Gap of a frustration-free condensate with 4 modes

N bosons with annihilators a, b, c, d have the Hamiltonian H/N, where H = B₁†B₁ + B₂†B₂ + B₃†B₃ + B₄†B₄ + B₅†B₅ + B₆†B₆ + B₇†B₇ and
B₁ = a² − 2ac
B₂ = a² − 4c²
B₃ = ab − 2c²
B₄ = ac − 2bc
B₅ = ac − 2c²
B₆ = ad − 2bd
B₇ = bd − cd
Bound the least nonzero level Δ as N → ∞.

All bounds are rounded outwards (lower ones down, upper ones up). The percentage width comes from the printed bounds.

H is a sum of positive terms hᵢⱼ, one for each pair of particles. On monomials in the creation operators it acts by differentiation, and is an integer matrix. It conserves n(d). Two particles: H = [[4,0,−2,0,−8], [0,1,0,0,−4], [−4,0,6,−2,−4], [0,0,−2,4,0], [−8,−2,−2,0,48]] on a²,ab,ac,bc,c²; H = [[1,−2,0], [−2,5,−1], [0,−1,1]] on ad,bd,cd; and H = 0 on any other pair. So a pair term has norm at most 49.691.

Upper bounds. A condensate φ on which every B vanishes has zero energy. Move one boson to an eigenvector of the weighted sum of ∇B∇Bᵀ/|φ|². That state is an eigenstate of H/N up to an error of order 1/√N, so each nonzero eigenvalue x is at least Δ. A search for condensates with low x gave these examples. By amplitudes a:b:c:d,
0:1:0:0 has [[1,0,0,0], [0,0,0,0], [0,0,4,0], [0,0,0,5]], x(x − 1)(x − 4)(x − 5) = 0, so Δ ≤ 1.
0:0:0:1 has [[1,−2,0,0], [−2,5,−1,0], [0,−1,1,0], [0,0,0,0]], x²(x − 1)(x − 6) = 0, so Δ ≤ 1.
2:1:1:0 has [[23,0,−46,0], [0,8,−8,0], [−46,−8,100,0], [0,0,0,0]]/6, x²(6x² − 131x + 184) = 0, so Δ ≤ 1.509.
12:6:6:1 has [[829,−2,−1656,0], [−2,293,−289,0], [−1656,−289,3601,0], [0,0,0,0]]/217, x²(6727x² − 146413x + 208194) = 0, so Δ ≤ 1.530.
2:1:1:1 has [[24,−2,−46,0], [−2,13,−9,0], [−46,−9,101,0], [0,0,0,0]]/7, x²(7x² − 138x + 264) = 0, so Δ ≤ (69 − √2913)/7 ≤ 2.147.
2:1:1:2 has [[27,−8,−46,0], [−8,28,−12,0], [−46,−12,104,0], [0,0,0,0]]/10, x²(50x² − 795x + 2076) = 0, so Δ ≤ 3.294.

Lower bounds. H² sums products of pair terms that coincide (≥ 0), share one particle (T) or are disjoint (R ≥ 0). If T + tR ≥ κH for n particles and some fixed t, averaging over the n-subsets of N particles gives T + tR(n − 3)/(N − 3) ≥ κH(N − 2)/(n − 2). For large N the left side is at most H², so Δ ≥ κ/(n − 2). For n = 3, κ is the least generalized eigenvalue away from the zero mode. On the classes of connected states on which H acts:
a³,a²b,a²c,ab²,abc,ac²,b²c,bc²,c³: H = [[12,0,−4,0,0,−8,0,0,0], [0,6,0,0,−2,−4,0,−8,0], [−12,0,16,0,−2,−8,0,0,−24], [0,0,0,2,0,0,0,−4,0], [0,−4,−4,0,11,0,−4,−4,−12], [−24,−4,−8,0,0,60,0,−4,−12], [0,0,0,0,−2,0,8,0,0], [0,−8,0,−4,−2,−4,0,56,0], [0,0,−8,0,−2,−4,0,0,144]], T = [[120,0,−40,0,4,−136,0,32,192], [0,18,24,0,−14,−36,0,−64,72], [−120,24,368,0,−2,−224,8,32,−2496], [0,0,0,2,0,16,0,−36,0], [24,−28,−4,0,92,88,−36,−52,−1176], [−408,−36,−224,16,44,1440,0,−392,−1704], [0,0,8,0,−18,0,32,0,24], [96,−64,32,−36,−26,−392,0,816,48], [192,24,−832,0,−196,−568,8,16,13848]], κ = −1.385
a²d,abd,acd,b²d,bcd,c²d: H = [[6,−2,−2,0,0,−8], [−4,7,−1,−4,0,−4], [−4,−1,8,0,−4,−4], [0,−2,0,10,−1,0], [0,0,−4,−2,10,−2], [−8,−2,−2,0,−1,50]], T = [[18,−12,−8,8,12,−24], [−24,30,−1,−44,10,4], [−16,−1,34,12,−36,−8], [8,−22,6,50,−14,10], [24,10,−36,−28,68,−100], [−24,2,−4,10,−50,194]], 2673κ⁵ − 54061κ⁴ + 369907κ³ − 967773κ² + 676814κ + 232840 = 0, κ = −0.2477
ad²,bd²,cd²: H = [[2,−4,0], [−4,10,−2], [0,−2,2]], T = [[10,−24,4], [−24,60,−12], [4,−12,4]], (κ − 1)(κ − 6) = 0, κ = 1
That proves nothing.
For n = 4, t = 1, κ is the least generalized eigenvalue away from the zero mode. On the classes of connected states on which H acts:
the 14 states connected to a⁴: κ = −1.491
the 10 states connected to a³d: κ = 2.683
a²d²,abd²,acd²,b²d²,bcd²,c²d²: H = [[8,−4,−2,0,0,−8], [−8,13,−2,−8,0,−4], [−4,−2,10,0,−6,−4], [0,−4,0,20,−2,0], [0,0,−6,−4,16,−4], [−8,−2,−2,0,−2,52]], T + R = [[60,−56,−12,32,24,−48], [−112,166,−18,−216,32,8], [−24,−18,86,40,−104,−8], [32,−108,20,320,−60,24], [48,32,−104,−120,224,−232], [−48,4,−4,24,−116,400]], κ = 0.9781
ad³,bd³,cd³: H = [[3,−6,0], [−6,15,−3], [0,−3,3]], T + R = [[30,−72,12], [−72,180,−36], [12,−36,12]], (κ − 2)(κ − 12) = 0, κ = 2
That proves nothing.

Lower bounds on Δ as n grows. Knabe's version uses only the n-particle gap ε and the pair term's norm, and the other columns are κ/(n − 2):
n | largest matrix | gap ε of H ≥ | Knabe (ε − 49.691)/(n − 2) | t = 0 | t = 1 | t = 100 | seconds
3 | 9 | 1.724 | none | fails (≈ −1.4) | fails (≈ −1.4) | fails (≈ −1.4) | 0.03
4 | 14 | 2.479 | none | fails (≈ −0.88) | fails (≈ −0.75) | 0.219 | 0.04
5 | 20 | 3.351 | none | fails (≈ −0.64) | fails (≈ −0.37) | 0.723 | 0.05
7 | 35 | 5.275 | none | fails (≈ −0.36) | 0.0910 | 0.952 | 0.08
10 | 65 | 8.223 | none | fails (≈ −0.13) | 0.386 | 0.977 | 0.1
15 | 135 | 13.14 | none | 0.102 | 0.569 | 0.986 | 0.5
25 | 350 | 23.05 | none | 0.344 | 0.717 | 0.9926 | 4

So 0.9926 ≤ Δ ≤ 1, a width of 0.74% of the upper bound. A worst state (uncertified) at n = 25, t = 100 has mean composition 4:96:≈0:≈0%, against 0:100:0:0% for the nearest tied best condensate above.